Conditions for an energy difference from 2-RDM bounds: two C–O π bonds and two lone pairs of methylglyoxal with the three bonds at C4 each 40° out of plane

Methylglyoxal (C₃H₄O₂, SMILES CC(=O)C=O, with its heavy atoms numbered from the left), with the three bonds at C4 each 40° out of plane. Bond lengths in Å: C2–O3, C4–O5 1.20. We keep 8 electrons in 6 localized RHF/6-31G* orbitals, and freeze the other 30. Filled in the mean field: 1 = sp(O5), 2 = π(C4–O5), 3 = π(C2–O3), 4 = p(O3). Empty: 5 = π*(C4–O5), 6 = π*(C2–O3).

H = Σ h_pq E_pq + ½ Σ (pq|rs)(E_pq E_rs − δ_qr E_ps), where E_pq = a_p†a_q + b_p†b_q, and a and b annihilate up and down electrons. Our bounds are for this finite model, defined by these rounded integrals, with h_pq = h_qp, (pq|rs) = (qp|rs) = (rs|pq) and all others zero. Repulsion integrals under 8 were replaced by their mean field. All energies are in millihartree.
h11 = −3587, h22 = −3105, h33 = −3190, h44 = −3214, h55 = −2543, h66 = −2656, h12 = −11, h13 = −6, h14 = 1, h15 = 43, h16 = 14, h23 = −22, h24 = −46, h25 = 379, h26 = 1, h34 = 3, h35 = −55, h36 = 201, h45 = −19, h46 = 28, h56 = −94
(11|11) = 889, (11|22) = 525, (11|33) = 199, (11|44) = 187, (11|55) = 504, (11|66) = 270, (22|22) = 533, (22|33) = 236, (22|44) = 221, (22|55) = 526, (22|66) = 309, (33|33) = 618, (33|44) = 596, (33|55) = 225, (33|66) = 503, (44|44) = 717, (44|55) = 218, (44|66) = 459, (55|55) = 577, (55|66) = 286, (66|66) = 560
(12|12) = 48, (15|15) = 54, (25|25) = 151, (26|26) = 25, (34|34) = 29, (36|36) = 133, (45|45) = 9, (46|46) = 11, (56|56) = 10
(11|16) = −14, (11|23) = −16, (11|24) = 32, (11|25) = −190, (11|26) = −58, (11|35) = 14, (11|36) = 41, (11|45) = −37, (11|46) = −11, (11|56) = 57, (22|23) = −9, (22|24) = 15, (22|25) = −49, (22|26) = −35, (22|36) = 48, (22|45) = −29, (22|46) = −8, (22|56) = 21, (33|12) = 8, (33|15) = −12, (33|23) = 12, (33|26) = 42, (33|35) = 9, (33|36) = −107, (33|45) = 38, (33|56) = −9, (44|15) = −10, (44|26) = 33, (44|35) = 9, (44|36) = −138, (44|45) = 49, (44|46) = 10, (44|56) = −9, (55|15) = 10, (55|23) = −15, (55|24) = 9, (55|26) = −43, (55|36) = 39, (55|45) = −30, (55|56) = 11, (66|12) = 11, (66|15) = −16, (66|23) = 23, (66|25) = −9, (66|26) = 54, (66|36) = 27, (66|45) = 19
(12|15) = −49, (12|16) = −14, (14|15) = −8, (15|16) = 14, (23|26) = 10, (23|36) = 11, (24|25) = −19, (25|26) = 15, (25|35) = −13, (25|45) = 8, (25|56) = −35, (26|36) = 10, (26|45) = 8, (26|56) = −8, (34|46) = −14, (36|45) = −16

Let Δ be the energy of the lowest doublet with 7 electrons less that of the lowest singlet with 8, which is an ionization energy within these orbitals. The difference of two lower bounds only estimates Δ. A rigorous window takes each lower bound against the other state's upper bound, so its width is the sum of the two gaps. Which conditions narrow it? The variational 2-RDM (two-electron reduced density matrix) lower bound, or bootstrap, is a semidefinite program. Its unknowns are the one- and two-body moments (expectation values), and it minimizes ⟨H⟩ under conditions that the true state meets. The moments that it finds, the minimizer, need not be those of any state. They can be taken real, and averaged over spin rotations. For an open shell, averaging over rotations makes the program smaller but the bound weaker. We start with the sum rules ⟨N⟩ = 8, ⟨E_pq N⟩ = 8⟨E_pq⟩ and ⟨S²⟩ = 0 for the singlet, or ⟨N⟩ = 7, ⟨E_pq N⟩ = 7⟨E_pq⟩ and ⟨S²⟩ = ¾ for the doublet, and with ⟨O†O⟩ ≥ 0 for every O that removes two electrons (the P condition), adds two (Q) or moves one (G). At each step we try further conditions, going on to larger ones, up to a limit, if none gains much. We shortlist them by their results, and from that list keep for both states the cheapest that narrows the window at least nine tenths as much as the best. Where a cost differs between the states we give the larger.

For orbital 1, say, α1 = a1†a1, β1 = b1†b1, α1′ = 1 − α1, n1 = E11, m1 = 2 − n1, q1 = n1 − 1, S1 is its spin, and z1, s1 and d1 project on zero, single and double occupation. Numbers are computed in floating point unless they are called proved. Proved bounds are rounded outwards. Unproved energies and gains can be off by 1 in their last digit, as we round them so that they add up. Working uses the printed numbers, an expectation value given without working uses the unrounded moments, and a 0 may be a small number rounded.

The upper bounds come from trial states. Their main configurations are given as the number of electrons in each orbital, with their weights rounded down.
With 8 electrons, the lowest singlet eigenvector is at −15778.943, with 222200 95.2%, 202220 2.2%, 220202 1.7%, 221201 0.22%, 211220 0.09%, 221111 0.07%.
With 7 electrons, the lowest doublet eigenvector is at −15303.270, with 222100 85.2%, 221101 4.8%, 212200 4.0%, 221200 1.9%, 202120 1.6%, 212101 0.96%.
They put Δ at 475.673.

Step 1. P, Q and G leave gaps of 1.335 and 7.430. So the difference of the two lower bounds has an error of −6.095, and the window on Δ has width 8.765.

We look at the singlet. We show a few of the moments, rounded, in units of 10⁻⁴. We mostly pick ones that differ a lot from the trial state's, or that a test below depends on.
moment | meaning | trial state | minimizer
m2m3 | holes in π(C4–O5) times holes in π(C2–O3) | 32 | 311
m2n6 | holes in π(C4–O5) times electrons in π*(C2–O3) | 45 | 340
m3n5 | holes in π(C2–O3) times electrons in π*(C4–O5) | 53 | 344
n5n6 | electrons in π*(C4–O5) times electrons in π*(C2–O3) | 42 | 360
E52² | a pair from π(C4–O5) to π*(C4–O5) | −2963 | −3006
E62² | a pair from π(C4–O5) to π*(C2–O3) | −226 | −573
E62m3 | an electron from π(C4–O5) to π*(C2–O3), times holes in π(C2–O3) | 4 | 25
Against the trial state, the minimizer changes the terms of H that move no electrons by +1.88. Among the others, it saves most on moving a pair from π(C4–O5) to π*(C2–O3) (−0.87), then a pair from π(C4–O5) to π*(C4–O5) (−0.64), then an electron from π(C4–O5) to π*(C2–O3) (−0.64).
With K = n5 + n6 electrons excited, ⟨K(K − 1)⟩/⟨K⟩ would be 1 for double excitations alone. It is 1.02 in the trial state and 1.66 in the minimizer, whose excitations come in larger bunches.

To find the numbered tests, we scan thousands of simple inequalities at the minimizer, and pick a few that it breaks, favouring short ones with a large estimated gain.

Erdahl's T2 condition is ⟨O†O + OO†⟩ ≥ 0 for any sum O of products of a creator followed by two annihilators. The three-body terms cancel.
(1) This tests the amplitude for moving an electron from π(C4–O5) to π(C2–O3) with the T2 operators u = b2†a3a6, v = b3†a2a3 and w = b6†a3a6, writing (u,v) for ⟨u†v + vu†⟩.
(u,u) = ⟨β2′α3α6 + β2α3′α6′⟩ = ⟨α3′ − β2′α3′ + β2′α6 − α3′α6⟩ = 209 − 80 + 85 − 205 = 9
(v,v) = ⟨α2α3β3′ + α2′α3′β3⟩ = ⟨β3′ + α2′α3′ − α2′β3′ − α3′β3′⟩ = 209 + 76 − 80 − 186 = 19
(w,w) = ⟨α3α6β6′ + α3′α6′β6⟩ = ⟨α6 − α3′α6 + α3′β6 − α6β6⟩ = 215 − 205 + 187 − 195 = 2
(u,v) = ⟨a6†b3†b2a2⟩ = 8
(u,w) = ⟨b6†b2α3′ − b6†b2α6⟩ = 8 − (−1) = 9
(v,w) = ⟨a6†b3†b6a2⟩ = −12
For O = u − v − w, (O,O) = 9 + 19 + 2 − 2(8) − 2(9) + 2(−12) = −28, which is impossible. The trial state gives 7.1. Mixing in 28/35.1 ≈ 80% of the trial state would repair it, so alone it can close at most that much of the gap.

We look at the doublet.
moment | meaning | trial state | minimizer
d6 | π*(C2–O3) doubly occupied | 32 | 99
q4 | excess electrons in p(O3) | 627 | 1043
s4 | p(O3) singly occupied | 9332 | 8921
m1n5 | holes in sp(O5) times electrons in π*(C4–O5) | 43 | 120
E63² | a pair from π(C2–O3) to π*(C2–O3) | −685 | −1339
Against the trial state, the minimizer changes the terms of H that move no electrons by +7.26. Among the others, it saves most on moving a pair from π(C2–O3) to π*(C2–O3) (−8.70).

(2) X = α1′ + α2′ − β5 takes integer values, so X(X − 1) ≥ 0.
⟨½X(X − 1)⟩ = ⟨β5 + α1′α2′ − α1′β5 − α2′β5⟩ = 222 + 8 − 30 − 208 = −8, which is impossible. The trial state gives 13.6. So alone it can close at most 8/21.6 ≈ 37% of the gap.

(3) This tests the amplitude for moving an electron from π(C4–O5) to π(C2–O3) with the T2 operators u = b6†a3a6 and v = b6†a2a6.
(u,u) = ⟨α3α6β6′ + α3′α6′β6⟩ = ⟨α6 − α3′α6 + α3′β6 − α6β6⟩ = 372 − 313 + 84 − 99 = 44
(v,v) = ⟨α2α6β6′ + α2′α6′β6⟩ = ⟨α6 − α2′α6 + α2′β6 − α6β6⟩ = 372 − 132 + 60 − 99 = 201
(u,v) = ⟨a3†a2α6 − a3†a2β6⟩ = 90 − (−36) = 126
For O = 2u − v, (O,O) = 4(44) + 201 − 4(126) = −127, which is impossible. The trial state gives 82. So alone it can close at most 127/209 ≈ 61% of the gap.

T1 is like T2, but for products of three annihilators. Braces limit O to some orbitals. Three sets in braces give the orbitals for each of O's three factors. Doublet or quartet limits O to that spin. We can ask that a few orbitals have a positive reduced density matrix, with only the electron numbers and spins that the other orbitals can complete. Its higher moments are new unknowns, shared with any other condition on those orbitals.
A condition's cost is its number of Lagrange multipliers: one for an equation or inequality, and r(r + 1)/2 for each spin block with r rows, which makes 2034 for P, Q and G. Its gain is the rise in the bound when we add it and solve again.
To search for good orbitals for a type of condition, we estimate the gains of many choices for one state, solve with up to three of the most promising, and list the best for that state. Other candidates may just take the orbitals of a numbered test. In all we solve with 17 conditions, and list 10.
condition | cost | singlet's gain | doublet's gain | error | width
(1) alone | 1 | 0.163 | 0.000 | −6.258 | 8.602
(3) alone | 1 | 0.019 | 0.340 | −5.774 | 8.406
(2) alone | 1 | 0.000 | 0.067 | −6.028 | 8.698
(3) with any coefficients | 3 | 0.020 | 0.341 | −5.774 | 8.404
T2 on {4,5} | 39 | 0.000 | 0.006 | −6.089 | 8.759
density matrix of {2,5,6} | 104 | 0.689 | 0.344 | −6.440 | 7.732
density matrix of {1,2,5} | 104 | 0.002 | 0.349 | −5.748 | 8.414
density matrix of {2,3,6} | 104 | 0.618 | 1.330 | −5.383 | 6.817
T1 on {1,2,4,5} | 220 | 0.000 | 1.128 | −4.967 | 7.637
doublet T1 on {2,3}{2,5,6}{2,4,5,6} | 351 | 0.493 | 1.616 | −4.972 | 6.656
We keep the density matrix of {2,3,6}, and the gaps become 0.717 and 6.100.

Step 2. The doublet has the larger gap.
moment | meaning | trial state | minimizer
q4 | excess electrons in p(O3) | 627 | 983
s4 | p(O3) singly occupied | 9332 | 8962
m1n5 | holes in sp(O5) times electrons in π*(C4–O5) | 43 | 123
m2n5 | holes in π(C4–O5) times electrons in π*(C4–O5) | 759 | 839
E63² | a pair from π(C2–O3) to π*(C2–O3) | −685 | −1173

The negative eigenvalues of the whole T1 matrix, over spin orbitals, add up to −1112 in those units, with most weight on products of the orbitals 125 (15%), 245 (13%), 236 (12%) and 346 (11%). Those of T2 add up to −4612, led by 6†25 (6%), 5†36 (5%), 5†25 (4%) and 5†45 (4%).

(4) X = m1 + m2 − n5, or 4 less the electrons in sp(O5), π(C4–O5) and π*(C4–O5), takes integer values, so X² ≥ X.
⟨X⟩ = ⟨m1 + m2 − n5⟩ = 82 + 1174 − 446 = 810
⟨X²⟩ = ⟨m1 + m2 + n5 + 2 z1 + 2 z2 + 2 d5 + 2 m1m2 − 2 m1n5 − 2 m2n5⟩ = 82 + 1174 + 446 + 2(29) + 2(219) + 2(204) + 2(34) − 2(123) − 2(839) = 750
⟨½X(X − 1)⟩ = ½(750) − ½(810) = −30, which is impossible. The trial state gives 30. So alone it can close at most 30/60 ≈ 50% of the gap.

We solve with 23 conditions, and list 10.
condition | cost | singlet's gain | doublet's gain | error | width
(4) alone | 1 | 0.000 | 0.173 | −5.210 | 6.644
(4) for every choice of orbitals | 20 | 0.000 | 0.173 | −5.210 | 6.644
T2 on {1,3} | 39 | 0.000 | 0.009 | −5.374 | 6.808
T2 on {5,6}†{3}{2,5,6} | 99 | 0.000 | 0.068 | −5.315 | 6.749
density matrix of {1,2,5} | 104 | 0.001 | 0.408 | −4.976 | 6.408
quartet T2 on {2,3,4,6} | 300 | 0.030 | 0.398 | −5.015 | 6.389
density matrices of {1,2,5}, {2,4,5}, {2,5,6} and {3,4,5} | 416 | 0.372 | 1.086 | −4.669 | 5.359
quartet T2 on {2,4,5,6}†{2,4,5,6}{3,4,5,6} | 820 | 0.404 | 1.081 | −4.706 | 5.332
T1 on {1,2,4,5,6} | 875 | 0.020 | 1.873 | −3.530 | 4.924
T2 on {2,5}†{2,3,4}{2,4,5,6} | 991 | 0.105 | 0.560 | −4.928 | 6.152
We keep T1 on {1,2,4,5,6}, and the gaps become 0.697 and 4.227.

Step 3. The doublet has the larger gap.
moment | meaning | trial state | minimizer
m3 | holes in π(C2–O3) | 762 | 870
q4 | excess electrons in p(O3) | 627 | 789
s4 | p(O3) singly occupied | 9332 | 9163
E42 | an electron from π(C4–O5) to p(O3) | −1864 | −2032
E63² | a pair from π(C2–O3) to π*(C2–O3) | −685 | −1097

We solve with 11 conditions, and list 4.
condition | cost | singlet's gain | doublet's gain | error | width
quartet T2 on {2,3,4,6} | 300 | 0.027 | 0.331 | −3.226 | 4.566
T2 on {2,3,4} | 423 | 0.000 | 0.023 | −3.507 | 4.901
density matrix of {3,4,5,6} | 846 | 0.326 | 2.273 | −1.583 | 2.325
T1 on {2,3,4,5,6} | 875 | 0.252 | 0.804 | −2.978 | 3.868
We keep the density matrix of {3,4,5,6}, and the gaps become 0.371 and 1.954.

Step 4. The doublet has the larger gap.
moment | meaning | trial state | minimizer
q4 | excess electrons in p(O3) | 627 | 777
s4 | p(O3) singly occupied | 9332 | 9178
z1 | sp(O5) empty | 12 | 18
S1·S3 | spin correlation of sp(O5) and π(C2–O3) | 0 | 7
E42 | an electron from π(C4–O5) to p(O3) | −1864 | −2048

(5) The spin of π(C2–O3) can couple to sp(O5) only while that holds one electron, and S1·S3 is −¾ in a singlet and ¼ in a triplet. So S1·S3 ≤ ¼ s1.
⟨¼ s1 − S1·S3⟩ = ¼(6) − 7 = −5.5, which is impossible. The trial state gives 0.8.

We solve with 18 conditions, and list 9.
condition | cost | singlet's gain | doublet's gain | error | width
(5) alone | 1 | 0.000 | 0.026 | −1.557 | 2.299
(5) for every choice of orbitals | 30 | 0.000 | 0.036 | −1.547 | 2.289
T2 on {1,3} | 39 | 0.000 | 0.022 | −1.561 | 2.303
quartet T2 on {2,3,4,6} | 300 | 0.006 | 0.238 | −1.351 | 2.081
T1 on {2,3,4,5,6} | 875 | 0.095 | 0.474 | −1.204 | 1.756
doublet T1 on {2,5}{2,3,5,6}{1,3,4,5,6} | 903 | 0.024 | 0.340 | −1.267 | 1.961
quartet T2 on {2,3,4,5,6} | 1275 | 0.258 | 0.482 | −1.359 | 1.585
density matrices of {2,3,4,6} and {2,4,5,6} | 1692 | 0.328 | 1.365 | −0.546 | 0.632
T2 on {2,3,4,6}†{2,6}{2,3,4,5} | 2236 | 0.053 | 0.344 | −1.292 | 1.928
We keep the density matrices of {2,3,4,6} and {2,4,5,6}, and the gaps become 0.043 and 0.589.

T2′ extends T2 by letting each of its two squares add its own single annihilators, on any of the same orbitals, to O.
For comparison, P, Q and G would leave 0.320 and 2.933 with all of T1 at a cost of 2695, or 0.006 and 0.298 with all of T2′ at a cost of 30201.

For the member of the multiplet with Sz = S, which S₊ annihilates, instead of the average over rotations, P, Q and G alone would cost 5772 and leave an energy gap of 3.607 for the doublet.

For the conditions that we kept, the Lagrange multipliers write H as a constant plus terms with nonnegative expectation values (a sum-of-squares certificate, too long to print). Rounding them and the trial states, checking in exact arithmetic and rounding the result outwards proves −15778.987 ≤ E(singlet) ≤ −15778.943 and −15303.860 ≤ E(doublet) ≤ −15303.270.
So 475.083 ≤ Δ ≤ 475.717.